Weighted clusters for the transverse-field Ising antiferromagnet on the square-kagome lattice, J = (1, 1), h = 0.8

Spins 1/2 with Pauli matrices X, Y, Z sit on the infinite square-kagome lattice (corner-sharing triangles around squares and octagons). Its 2D cell has six sites (A1, A2, B1 to B4), and B2(0,1) is B2 shifted by (0,1) cells. Each cell's twelve bonds form two symmetry classes:
class 1, J₁ = 1: A1–B1, A1–B2(0,1), A1–B3, A1–B4(0,1), A2–B1(−1,0), A2–B2(−1,0), A2–B3, A2–B4 (making a connected net)
class 2, J₂ = 1: B1–B2, B1–B3, B2–B4, B3–B4 (making squares)
H = Σ J ZᵢZⱼ − h Σ Xᵢ counts each bond once, with h = 0.8. Bound the ground-state energy per site, e.

Bounds are rounded outwards (lower ones down, upper ones up). Unless stated otherwise, gaps and percentages come from the printed numbers.

Let z₁, z₂ be the means of ⟨ZZ⟩ over each class and x(A), x(B) those of ⟨X⟩ over each letter's sites. Then e = (4/3)z₁ + (2/3)z₂ − (4/15)x(A) − (8/15)x(B). A site's X term anticommutes with its half of its bonds, of norm 2 at an A site and 2 at a B site. Their squares add, so e ≥ −(1/3)√(0.8² + 2²) − (2/3)√(0.8² + 2²) ≥ −2.1541.

Any state bounds e from above. These repeat a unit along the given cell vectors, perhaps with commuting or disjoint gates on top, so that interval arithmetic can evaluate them on the infinite lattice.
optimized unit | repeated by | e ≤
six unentangled spins | (1,0) (0,1) | −1.04 + 10⁻⁶
six spins with 12 commuting gates exp(−iθSᶻSᶻ), one a bond, in local axes | (1,0) (0,1) | −1.1141
one 12-site cluster | (1,1) (1,−1) | −1.1199
one 12-site cluster joined by two 4-site gates | (1,1) (1,−1) | −1.1589

For Anderson's cluster bound, spread one cell's total couplings, 8 for z₁, 4 for z₂, −1.6 for x(A) and −3.2 for x(B), over the matching terms in a cluster, to make an operator W. Averaged over its symmetry copies, ⟨W⟩ = 6e in the ground state, so e ≥ λ/6 for its lowest eigenvalue λ. The weights can be tuned, and other terms added with weights that cancel over equivalent places, since neither changes that average. These are six of 47 clusters tried with tuned weights, each the best trade-off of bound and simplicity in its size range, except III, picked as a weaker contrast:
I, B1 with its four neighbours: B1, B2, B3, A1, A2(1,0)
II, a class-1 bond with its five neighbours: A1, B1, B3, B2, A2(1,0), B2(0,1), B4(0,1)
III, a class-2 square with its four neighbours: B1, B2, B4, B3, A1, A2, A1(0,−1), A2(1,0)
IV, a triangle with its six neighbours: A1, B1, B3, B2, B4, A2, A2(1,0), B2(0,1), B4(0,1)
V, a triangle with its six neighbours and two further sites: A1, B1, B3, B2, B4, A2, A2(1,0), B2(0,1), B4(0,1), B2(−1,0), B4(1,0)
VI, A1 with its four neighbours and eight further sites: A1, B1, B3, B2(0,1), B4(0,1), B2, B4, B1(0,1), B3(0,1), A2, A2(1,0), A2(0,1), A2(1,1)

The table has certified lower bounds on e, with the number of free weights in brackets. The gap is from a row's best bound to the best trial state's energy, relative to that energy's magnitude, 1.1589.
cluster | sites | bonds by class | equal weights | tuned weights | added pair terms | added three-site terms | gap | seconds
I | 5 | 4+2 | −1.2421 | −1.2148 (2) | −1.2058 (4) | −1.2055 (6) | 4.0% | 0.1
II | 7 | 6+3 | −1.2339 | −1.1946 (12) | −1.1835 (35) | −1.1824 (115) | 2.0% | 2
III | 8 | 8+4 | −1.2009 | none free | none free | none free | 3.6% | <0.1
IV | 9 | 8+5 | −1.2613 | −1.1839 (9) | −1.1790 (27) | −1.1786 (112) | 1.7% | 17
V | 11 | 10+5 | −1.3206 | −1.1833 (11) | −1.1766 (46) | not run | 1.5% | 9
VI | 13 | 12+8 | −1.2641 | −1.1781 (6) | −1.1747 (20) | not run | 1.4% | 15
On VI, tuned weights close 82% of the gap from −1.2641 and added pair terms 3.2%. The 7 sites of II beat the 8 of III by 0.0185.

Number the sites of IV from 1 to 9. Each row's terms share its weight evenly.
for | terms | equal weight | mean in a ground state of that W | tuned weight
z₁ | 1–2, 1–3 | 2 | −0.471 | 4.11
z₁ | 1–8, 1–9 | 2 | −0.456 | 1.5
z₁ | 2–7, 3–6 | 2 | −0.389 | 1.5
z₁ | 4–7, 5–6 | 2 | −0.440 | 0.89
z₂ | 2–3 | 0.8 | 0.029 | 2.04
z₂ | 2–4, 3–5 | 1.6 | −0.070 | 1.51
z₂ | 4–5 | 0.8 | −0.685 | 0.02
z₂ | 8–9 | 0.8 | 0.013 | 0.43
x(A) | 1 | −8/15 | 0.535 | −1.51
x(A) | 6, 7 | −16/15 | 0.731 | −0.09
x(B) | 2, 3 | −16/15 | 0.737 | −2.99
x(B) | 4, 5 | −16/15 | 0.639 | −0.13
x(B) | 8, 9 | −16/15 | 0.842 | −0.08
Equal weights let z₂ be −0.685 on 4–5 but 0.029 on the equivalent 2–3. Tuning gives these two terms the weights 0.020 and 2.0, and both means become −0.282 in a mixture of the tuned W's lowest states. With these rounded weights, interval Cholesky factorization proves W ≥ −7.1031, so e ≥ −1.1839.

That optimum still tells apart operators that the lattice makes equivalent. Added terms equalize the sets (a), (b) and (c) in turn, each the best of up to four tried, using nine of the 18 further free weights.
set | added terms | mean just before its turn | weight
(a) | Y₁Y₂, Y₁Y₃ | 0.272 | −0.39
(a) | Y₁Y₈, Y₁Y₉ | 0.259 | 0.09
(a) | Y₃Y₆, Y₂Y₇ | 0.259 | 0.15
(a) | Y₅Y₆, Y₄Y₇ | 0.489 | 0.15
(b) | Y₂Y₃ | 0.268 | −0.22
(b) | Y₂Y₄, Y₃Y₅ | 0.269 | 0.15
(b) | Y₄Y₅ | 0.192 | −0.08
(b) | Y₈Y₉ | 0.470 | 0.15
(c) | X₂X₃ | 0.647 | 0
(c) | X₂X₄, X₃X₅ | 0.647 | −0.05
(c) | X₄X₅ | 0.666 | 0.2
(c) | X₈X₉ | 0.635 | −0.15
The 13 earlier weights are now 2.43, 2.02, 2.1, 1.45, 1.19, 2.09, 0.05, 0.67, −1.32, −0.28, −2.6, −0.56, −0.04. With this rounding, W ≥ −7.0757, so e ≥ −1.1793, a gain of 0.0046. With unrounded weights, the three steps bring 79%, 11% and 9% of the gain (99% in all, owing to rounding). The table's −1.1790 comes from a separate certificate, with all 27 free weights tuned to seven decimals.

The best lower bound is the table's entry for VI with added pair terms, whose certificate isn't printed. So −1.1747 ≤ e ≤ −1.1589, which is 0.1189 to 0.1347 below the unentangled state's −1.04. Diagonalizing 12 sites with periods (1,1) (1,−1) gives an uncertified −1.1745.
uncertified mean | optimum of cluster VI | best trial state | difference × coefficient in e
z₁ | −0.2770 | −0.2258 | 0.0683
z₂ | −0.2944 | −0.3664 | −0.0480
x(A) | 0.7649 | 0.8113 | −0.0124
x(B) | 0.7593 | 0.7449 | 0.0077
The last column adds up to 0.0156, which differs from cluster VI's gap of 0.0158 owing to rounding.

Retuning cluster V, without added terms, at other values of h gives these bounds, beside its uncertified means:
h | e ≥ | z₁ | z₂ | x(A) | x(B)
0.2 | −0.7747 | −0.33 | −0.33 | 0.58 | 0.58
0.4 | −0.8986 | −0.32 | −0.31 | 0.65 | 0.66
0.6 | −1.0355 | −0.31 | −0.30 | 0.71 | 0.71
1 | −1.3400 | −0.27 | −0.26 | 0.80 | 0.80
1.2 | −1.5040 | −0.25 | −0.25 | 0.83 | 0.84
1.6 | −1.8486 | −0.22 | −0.21 | 0.88 | 0.88
Used as a trial state at another h, the original ground state has energy e + (−(1/3)x(A) − (2/3)x(B))(h − 0.8), which can't be below that row's bound. Since e ≤ −1.1589, h = 1.6 gives (1/3)x(A) + (2/3)x(B) ≤ (−1.8486 + 1.1589)/(−0.8) ≤ 0.863 and h = 0.4 gives (1/3)x(A) + (2/3)x(B) ≥ (−0.8986 + 1.1589)/0.4 ≥ 0.650.